The hyperfine ground state of a trapped electron with 24 nuclei

A spin 1/2, S₁, has H = Σ A S₁·I (model values, MHz) with 6 × ³⁹K (I = 3/2, A = 15), 6 × ¹⁹F (I = 1/2, A = 3) and 12 × ¹⁹F (I = 1/2, A = 1). Bound the lowest energy E₀.

Bounds are rounded outwards (lower ones down, upper ones up), term by term in the sums for δ. Errors come from the printed bounds.

E₀ is at least the sum of the minima of H's parts, and for spins a ≤ b a dot product lies between −a(b+1) and ab. Nucleus by nucleus, E₀ ≥ −6×15×(1/2)×(3/2 + 1) − 6×3×(1/2)×(1/2 + 1) − 12×1×(1/2)×(1/2 + 1) = −135.

Call the groups' total spins S₂ to S₄. A star of bonds has no sign problem, so by Perron–Frobenius the ground state has each at its largest size, K = 6×3/2 = 9 for S₂, 6×1/2 = 3 for S₃ and 12×1/2 = 6 for S₄. Lieb–Mattis gives its total spin, S = |9 + 3 + 6 − 1/2| = 35/2. The collinear state gives E₀ ≤ −(1/2)×(15×9 + 3×3 + 1×6) = −75, and group by group E₀ ≥ −15×(1/2)×(9 + 1) − 3×(1/2)×(3 + 1) − 1×(1/2)×(6 + 1) = −84.5.

Slice the couplings into nested layers, each with one coupling to a sum of spins S(…):
  12 S₁·S₂ ≥ −12×(1/2)×(9 + 1) = −60
  2 S₁·S(2,3) ≥ −2×(1/2)×(12 + 1) = −13
  S₁·S(2,3,4) ≥ −1×(1/2)×(18 + 1) = −9.5
So E₀ ≥ −82.5.

For spin 1/2 and A > 0 the ground state has every group up and the central spin down, mixed with single flip-flops. Its energy is −ΣAK/2 − δ, where the secular equation reads δ = Σ A²K/(2ΣAK + 2δ − A). Here 2ΣAK = 300 and A²K = 15²×9 = 2025, 3²×3 = 27, 1²×6 = 6. The right side falls with δ, so upper and lower bounds alternate, starting from half the largest A:
  δ ≤ 7.5 gives δ ≥ 2025/300 + 27/312 + 6/314 ≥ 6.75 + 0.086 + 0.019 = 6.855
  δ ≥ 6.855 gives δ ≤ 2025/298.71 + 27/310.71 + 6/312.71 ≤ 6.78 + 0.087 + 0.02 = 6.887
So E₀ ≥ −(300/4 + 6.887) = −81.887, and E₀ ≤ −81.855.

From above, couple spins of sizes a and b to c (a ⊗ b → c), step by step. In a coupled state Sᵢ acts as gᵢS(X) (projection theorem), with g = 1 at first. Joining X to Y adds the energy G times the product S(X)·S(Y), where G = Σ A gᵢgⱼ over the bonds between them:
  Align S(3,4) to 9: g = 1/3 for spin 3 and 2/3 for spin 6.
  S₁ with S₂, 1/2 ⊗ 9 → 17/2: product (80.75 − 0.75 − 90)/2 = −5, G = 15, energy −75; g scales by (0.75 − 5)/80.75 = −1/19 and 20/19.
  S(1,2) with S(3,4), 17/2 ⊗ 9 → 35/2: product (323.75 − 80.75 − 90)/2 = 76.5, G = 3×(−1/19)×(1/3) + 1×(−1/19)×(2/3) = −5/57, energy −255/38.
So E₀ ≤ −75 − 255/38 = −3105/38, with S = 35/2.

Diagonalizing 4 states certifies −81.8840 ≤ E₀ ≤ −81.8839 MHz. Measured from the upper end, and relative to the 6.8839 that it gains below the collinear state, the errors are 772% for nuclei, 38% for groups, 8.9% for layers, 0.045% for δ's lower bound on E₀ and 2.5% for the coupled state. At total Sᶻ = 35/2, ⟨Sᶻ⟩ ≈ −0.456 for S₁, 8.957 for S₂, 2.999 for S₃ and 6.000 for S₄.